The spatial extent of 2-aminoaniline from energy bounds alone

2-Aminoaniline, C₆H₈N₂, is the planar ring C(NH₂)–C(NH₂)–CH–CH–CH–CH, numbered 1 to 6 in that order, with N7 on C1 and N8 on C2. The ring atoms lie on a circle in the yz plane, with z pointing from its centre to the middle of C1–C2 and numbers increasing from +z towards +y, and outside bonds are radial (120° angles within substituents). Its bonds, and their symmetric copies, are C1–C2 = 1.43, C2–C3 = 1.40, C3–C4 = 1.40, C4–C5 = 1.39, C1–N7 = 1.39, N–H = 1.01 and C–H = 1.09 Å. Ĥ is the Coulomb Hamiltonian of 10 π electrons (48 more are frozen) in 8 orbitals: π₁² π₂² π₃² π₄² π₅² of Hartree–Fock (RHF) in cc-pVDZ, and the 3 virtual π combinations closest to the STO-3G space. Its rounded integrals define a finite-basis problem, not the continuum one. Energies are in mEh, with totals counted from E(RHF) = −340.774 Eh. The Fock levels are π₁ −542 (22% each on C1 and C2), π₂ −457 (39% each on N7 and N8), π₃ −424 (25% each on C4 and C5), π₄ −301 (32% each on C3 and C6), π₅ −252 (17% each on C1 and C2), π₆ 261 (31% each on C3 and C6), π₇ 276 (25% each on C4 and C5) and π₈ 488 (17% each on C1 and C2). Percentages are uncertified weights of orbitals on atoms and, below, of vectors in excitations i → a of the RHF determinant (only the largest are listed).

ψ is the lowest of 600 ¹A₁ states (in C₂v), and A is the spatial extent, Σr² over the 10 active electrons, about the centre of nuclear charge (in a₀²). Operators are projected on these states. Enclose ⟨A⟩ in ψ from the concavity of the lowest energy of Ĥ + λA, using a sharp floor under the second level and these trial states, found anew at each λ in fixed orbitals: configuration interaction truncated by excitation rank. Bounds are rounded outwards. Widths are taken from the printed bounds; other table entries, intermediate steps and diagnostics use unrounded values.

As exceptions, the worked example's bounds on ⟨A⟩, its δ, each λ* and ratios quoted in the text come from the printed numbers. The Ritz bound U is rounded up, and Temple's L down.

Shell by shell, RHF gives 2×12.749 (π₁) + 2×17.908 (π₂) + 2×17.606 (π₃) + 2×14.620 (π₄) + 2×14.856 (π₅) ≈ 155.48. A's spectrum lies between A₋ = 106.6 and A₊ = 180.2. With ψ as a trial state, the lowest ¹A₁ level of Ĥ + λ(A − 155.5) obeys E₀(λ) ≤ E₀(0) + λ(⟨A⟩ − 155.5). So ⟨A⟩ is enclosed by a Ritz bound U ≥ E₀(0) and Temple's L = E − σ²/(β − E) ≤ E₀(±λ), where E and σ are a trial state's mean energy and spread. β is the second level (at λ = 0, 48% π₅ → π₆) rounded down, and is proved by an untimed Cholesky factorization after lifting the lowest state. λ is in mEh per a₀².

CISDT (236 functions) has U = −62.1. At λ = 10, L = −78.52 − 66.256²/(129 + 78.52) ≈ −99.7, so ⟨A⟩ ≥ 155.5 + (−99.7 + 62.1)/10 ≈ 151.7. At λ = −10, L = −70.46 − 59.219²/(188 + 70.46) ≈ −84.1, so ⟨A⟩ ≤ 155.5 + (−62.1 + 84.1)/10 ≈ 157.7.
λ | E | σ | β | L | ⟨A⟩
−50 | −296.3 | 44.3 | 57 | −301.9 | ≤ 160.3
−20 | −99.7 | 51.0 | 182 | −109.0 | ≤ 157.9
−10 | −70.5 | 59.2 | 188 | −84.1 | ≤ 157.7
−5 | −63.5 | 62.5 | 183 | −79.4 | ≤ 159.0
−2 | −62.0 | 63.9 | 177 | −79.2 | ≤ 164.1
0 | −62.2 | 64.7 | 172 | −80.1 | –
2 | −63.3 | 65.3 | 166 | −82.0 | ≥ 145.5
5 | −66.9 | 65.9 | 155 | −86.6 | ≥ 150.6
10 | −78.5 | 66.3 | 129 | −99.7 | ≥ 151.7
20 | −126.4 | 66.8 | 44 | −152.7 | ≥ 150.9
50 | −561.7 | 136 | −514 | −950.8 | ≥ 137.7

Summed over excited states, the uncertified curvature −E₀″(0) is χ = 2×1.69²/394 (26% π₄ → π₇) + 2×6.55²/508 (37% π₂ → π₇) + 2×1.35²/573 (32% π₁ → π₆) + 2×3.05²/642 (55% π₂ → π₈) + … ≈ 0.241. If the uncertainty δ = U − L(0) = 18.0 and χ stayed constant, ±λ would give a width of 2δ/λ + χλ, which is least, 5.9, at λ* = √(36.0/0.241) ≈ 12. Of the actual 6.0, rounding aside, about 50% comes from the errors of L, 41% from curvature and the rest from the error of U.

For each trial space, trying round λ in a range set by λ*, the excitation gap and A's spread, and with the width in units of 0.339, the distance from RHF's 155.479 to the uncertified true 155.140:
trial | dimension | ms each | δ | λ* | best λ tried | lower | upper | width
RHF | 1 | <0.1 | 300 | 50 | 10, −20 | 109 | 179 | 210
CISD | 72 | 0.5 | 22 | 14 | ±10 | 150.5 | 158.6 | 24
CISDT | 236 | 3 | 18 | 12 | ±10 | 151.7 | 157.7 | 18
CISDTQ | 461 | 11 | 0.31 | 1.6 | ±2 | 154.73 | 155.53 | 2.4
CISDTQ5 | 572 | 20 | 0.27 | 1.5 | ±2 | 154.75 | 155.51 | 2.2

From CISDT to CISDTQ5, δ shrinks 67-fold and the width 7.9-fold. Every interval contains the RHF value, 155.479, so the direction of the correlation shift is not decided. Of the uncertified shift, −0.339, changes of occupation (chiefly π₄ −0.063, π₅ −0.063, π₆ +0.074, π₇ +0.073 and π₈ +0.031) supply −0.591. The other 0.252 is off-diagonal, A_pq times the density matrix, with its largest terms from π₁–π₅ (2×6.26×0.0145 ≈ 0.18), π₂–π₄ (2×3.04×0.0187 ≈ 0.11) and π₄–π₇ (2×2.06×(−0.0103) ≈ −0.042).